Two proposed lower bounds for masses 3, 1 and 1 and charges −1, −1 and 3

In the 3D continuum (ħ = 1), three particles with masses 3, 1 and 1 and charges −1, −1 and 3 have
H = p₁²/6 + p₂²/2 + p₃²/2 + 1/r₁₂ − 3/r₁₃ − 3/r₂₃.
E is the bottom of the spectrum at zero total momentum, with no exchange symmetry imposed.
Test these claims.
(a) p₃² = (p₁ + p₂)² ≤ 2p₁² + 2p₂² decouples the particles, with masses 3/7 and 1/3. Dropping the repulsion, E ≥ −(3/7)·3²/2 − (1/3)·3²/2.
(b) With reduced masses 3/4 and 1/2, the cross term p₁·p₂ vanishes for s orbitals and the repulsion is positive, so E ≥ −27/8 − 9/4.

Final and intermediate bounds are rounded outwards (lower ones down, upper ones up), with their coefficients rounded in the safe direction and the masses around a fixed centre up. The gap comes from the printed bounds.

1. A trial state. Any state's mean energy bounds E from above. Put r₁₂ = x + y, r₁₃ = x + z, r₂₃ = y + z, with volume r₁₂r₁₃r₂₃ dx dy dz. For the weight exp(−αx − βy − γz), let Π = αβγ. In units of 1/Π³, the overlap (the integral of 1) is 2(α + β + γ)(αβ + αγ + βγ) − 4Π, and the integral of 1/r₁₂ is 2α²β² + (α + β + γ)Π. By parts, ψ = e^(−F) has ⟨p²⟩ = ⟨∇²F⟩/2. Take ψ = exp(−r₁₂ − 9r₁₃/2 − 2r₂₃).
ψ² has (α, β, γ) = (11, 6, 13), Π = 858 and overlap 2·30·287 − 4·858 = 13788. 1/r₁₂ gives 2·66² + 25740 = 34452, 1/r₁₃ gives 2·143² + 25740 = 66638 and 1/r₂₃ gives 2·78² + 25740 = 37908.
Then p₁² gives 34452 + (9/2)·66638 = 334323, p₂² gives 34452 + 2·37908 = 110268 and p₃² gives (9/2)·66638 + 2·37908 = 375687. The kinetic energy is (1/6)·334323 + (1/2)·110268 + (1/2)·375687 = 298698 and the net attraction is −34452 + 3·66638 + 3·37908 = 279186.
Multiplying the exponents by λ gives ⟨H⟩ ≤ 21.664λ² − 20.248λ. At λ ≈ 0.4673, E ≤ −20.248²/(4·21.664) ≤ −4.731.

2. A bound that holds. Since p₃² = (p₁ + p₂)² = 0.23p₁² − 23p₂²/77 + (100/77)(0.77p₁ + p₂)², the kinetic energy is at least that of masses 1.78 and 1.43 around a fixed centre. Without 1/r₁₂ the ground state is exp(−5.34r₁₃ − 4.29r₂₃), at −8.01 − 6.435 = −14.445, and the next level is 4.82625 higher. The bare ground state has ⟨r₁₂⟩ = 3/10.68 + 3/8.58 − (3·5.34² + 7·5.34·4.29 + 3·4.29²)/(2·9.63³) ≤ 0.4620, so by Cauchy–Schwarz 1/r₁₂ is at least 1/0.4620 times its projector. That lifts this one state and leaves the next level where it is.
E ≥ −14.445 + min(1/0.4620, 4.82625) ≥ −12.281.

3. The claims.
(a) comes to −3.429 (rounded down), and is false: the trial state lies at least 1.302 below it. That raises the kinetic energy, where a lower bound has to lower it.
(b) comes to −5.625, which the bounds here don't decide. The argument fails. The term p₁·p₂ takes both signs, and a correlated state can make it negative.

Result: −12.281 ≤ E ≤ −4.731. The gap is 160% of the trial state's total binding, 4.731.